Barta's bound for the XY model on a 6-site fragment of the honeycomb lattice

For 6 spins 1/2, H = Σ (SᵢˣSⱼˣ + SᵢʸSⱼʸ) over 5 bonds: 1–3, 2–4, 3–4, 3–5, 4–6. Bound the lowest energy E with total Sᶻ = 0, and the step from E to the lowest energy with Sᶻ = 1.

Bounds are rounded outwards (lower ones down, upper ones up) unless marked “about”. Errors and the step's range come from the printed bounds.

Rotating the sublattice {1,4,5} by π about z (Marshall) makes every exchange element −1/2, so E ≥ min Hψ/ψ for any ψ > 0 on the 20 configurations with 3 spins down. If a counts antiparallel bonds, ψ = 1 has Hψ/ψ = −0.5a. As a is at most 5 and averages 5×2×3×3/(6×5) = 3, −2.5 ≤ E ≤ −1.500.

Take ψ = tᵃ with t = 1.18. Exchanging an antiparallel bond's spins adds −½t^(the change in a) to the diagonal energy. The worst configuration at each a:
a | configurations | down spins of the worst | Hψ/ψ
5 | 2 | {1,4,5} | −½(4t⁻² + t⁻⁴) ≥ −1.695
3 | 16 | {1,3,4} | −½(t² + 2) ≥ −1.697
1 | 2 | {1,3,5} | −½(t⁴) ≥ −0.970
So E ≥ −1.697. Raising t worsens the row a = 3, and lowering it a = 5. Numerically, those values of a hold 78% and 20% of the true state's weight.

For comparison, a star of d bonds with Sᶻ = m has its lowest level at −Δ/4 − ½√((d+1)²/4 + (Δ² − 1)m²) if |m| ≤ (d − 1)/2, where Δ = 0 is the zz coupling. Its polarized states, at Δd/4, lie higher. H is the sum of the stars of 1 and 3 bonds around {1,4,5}, with the minima −2/4 and −4/4, so E ≥ −2×0.5 − 1 = −2.

The eigenvector certifies −1.600737 ≤ E ≤ −1.600736. Barta's and Rayleigh's bounds, each optimized, with parameters counted after symmetry and errors relative to that upper end:
  tᵃ (1 parameter): −1.696 (6.0%) and −1.589 (0.73%)
  a factor per bond (2 parameters): −1.6104 (0.60%) and −1.5986 (0.13%)
  + pairs at distance 2 (3 parameters): −1.600737 (<0.001%) and −1.600736 (<0.001%)
  + all pairs (3 parameters): −1.600737 (<0.001%) and −1.600736 (<0.001%)
Rayleigh's best t is about 1.239, and at its unrounded value Barta's bound is about −1.77.

With 2 spins down, such functions give [−1.522738, −1.522737]. So by them alone the step lies between −1.522738 + 1.600736 = 0.077998 and −1.522737 + 1.600737 = 0.078. That sector's eigenvector certifies [−1.522738, −1.522737], and the two eigenvectors put the difference in [0.077998, 0.078].